Delsarte–Yudin bounds for 54 axes on ℝP² with the soft-core repulsion 1/(1 + (r/0.5)⁶)

N = 54 undirected axes in ℝ³ act as classical particles. Two at an angle θ have the distance r = sin θ. The energy E sums 1/(1 + (r/0.5)⁶) over all 1431 pairs, and E₀ is its minimum. Particles may coincide.

Bounds are rounded outwards (lower ones down, upper ones up). Gaps and the slack on the trial come from the printed bounds, and shares of the slack are rounded so that they add up.

Write 1/(1 + (r/0.5)⁶) as f(t), with t = cos²θ. The zonal polynomials of ℝP² are P₁ = (3t − 1)/2, P₂ = (35t² − 30t + 3)/8, P₃ = (231t³ − 315t² + 105t − 5)/16, P₄ = (6435t⁴ − 12012t³ + 6930t² − 1260t + 35)/128, P₅ = (46189t⁵ − 109395t⁴ + 90090t³ − 30030t² + 3465t − 63)/256, … By the addition theorem, each structure factor S_k = 1 + (1/27) Σ_pairs P_k(t) is a sum of squares. For h = Σ c_k P_k,
E = 1458 c₀ − 27 h(1) + Σ_pairs (f − h) + 27 Σ_(k≥1) c_k S_k,
so E₀ ≥ 1458 c₀ − 27 h(1) if h ≤ f and c₁, c₂, … ≥ 0. Numerically f = 0.174 + 0.542 P₁ + 0.398 P₂ + 0.0927 P₃ − 0.0904 P₄ − 0.109 P₅ − 0.0496 P₆ + … The negative P₄ term rules out h = f.

Linear programs find h, and interval arithmetic proves h ≤ f. The dual optimum (uncertified) gives a particle w partners at each contact point t, and its first negative S_k shows the least degree worth trying next.
degree | t (w) with w ≥ 0.01 | f(t) | lower bound | next S_k ≤ −0.002 (k ≤ 30) | seconds
1 | 0.321 (53) | 0.048 | 67 | S₂ = −19 | 0.03
2 | 0 (23.5), 0.576 (29.5) | 0.015, 0.17 | 145.5 | S₃ = −15 | 0.04
3 | 0.063 (27.2), 0.533 (22.5), 1 (3.3) | 0.019, 0.133, 1 | 183.59 | S₆ = −6.1 | 0.05
6 | 0 (8.7), 0.105 (19.3), 0.537 (21.7), 1 (3.3) | 0.015, 0.021, 0.136, 1 | 184.35 | S₇ = −2.3 | 0.04
8 | 0.023 (16.5), 0.151 (11.6), 0.533 (21.5), 1 (3.4) | 0.016, 0.025, 0.133, 1 | 184.62 | S₁₀ = −1.4 | 0.05
11 | 0 (3.6), 0.035 (14.1), 0.159 (10.4), 0.534 (21.5), 1 (3.4) | 0.015, 0.017, 0.026, 0.134, 1 | 184.63 | S₁₅ = −3.1 | 0.05
15 | 0.014 (10.8), 0.055 (7.7), 0.162 (9.7), 0.533 (21.5), 1 (3.4) | 0.016, 0.018, 0.026, 0.133, 1 | 184.63 | S₂₃ = −0.35 | 0.06
23 | 0.013 (10.4), 0.05 (6.7), 0.076 (1.4), 0.162 (9.6), 0.533 (21.5), 1 (3.4) | 0.016, 0.018, 0.019, 0.026, 0.133, 1 | 184.63 | – | 0.08

The best of 300 descents puts the particles on 13 sites, to within r = 0.02: 4 sites holding 5, 7 sites holding 4 and 2 sites holding 3. Between sites t runs from 6×10⁻⁵ to 0.653. Its S_k start 0.0043, 0.023, 0.13, 7.2, 9.2, 0.97. Its verified energy gives 184.63 ≤ E₀ ≤ 187.50. Random positions average 248.73, so the correlation energy (the amount that the upper bound saves) is 61.23. Relative to the correlation energy, the gap is 197% at degree 1, 69% at 2, 6.4% at 3, 5.1% at 6, 4.7% at 8, 4.7% at 11, 4.7% at 15 and 4.7% at 23.

A short certificate is exactly
h = 0.14495 + 0.4365 P₁ + 0.3149 P₂ + 0.0981 P₃ + 0.0055 P₆,
with h ≤ f proved on 19 subintervals. It has h(1) = 0.99995 against f(1) = 1, so E₀ ≥ 184.33. Its slack on the trial is 3.17. From unrounded values, the S_k supply 23.3% of that, including S₂ (6.2%), S₃ (10.9%) and S₆ (4.6%). The table shares out the rest, assigning the trial's pairs to the nearest local minimum of f − h.
t | P₁, P₂, P₃, P₆ | f | h | pairs | share of slack
0 | −0.5, 0.375, −0.313, 0.226 | 0.01538 | 0.01537 | 287 | 1.5%
0.104 | −0.344, 0.032, 0.173, −0.132 | 0.02126 | 0.02125 | 487 | 13.7%
0.537 | 0.306, −0.377, −0.23, −0.177 | 0.13601 | 0.13600 | 569 | 61.4%
1 | 1, 1, 1, 1 | 1.00000 | 0.99995 | 88 | 0.1%

The same h gives E₀ ≥ 0.072475N² − 0.499975N for every N.
N | lower | trial's sites × occupancy | upper
52 | 169.97 | 2×5 + 9×4 + 2×3 | 172.96
53 | 177.08 | 8×4 + 7×3 | 180.83
54 | 184.33 | 4×5 + 7×4 + 2×3 | 187.50
55 | 191.73 | 1×6 + 9×5 + 1×4 | 194.46
56 | 199.28 | 8×5 + 4×4 | 202.60

Must particles come close? If all pairs have r ≥ r₀, h ≤ f is only needed there, and degree 30 gives E ≥ 184.78 for r₀ = 0.02, E ≥ 185.72 for r₀ = 0.05 and E ≥ 190.55 for r₀ = 0.1. The last exceeds the upper bound, so every ground state has a pair with r < 0.1.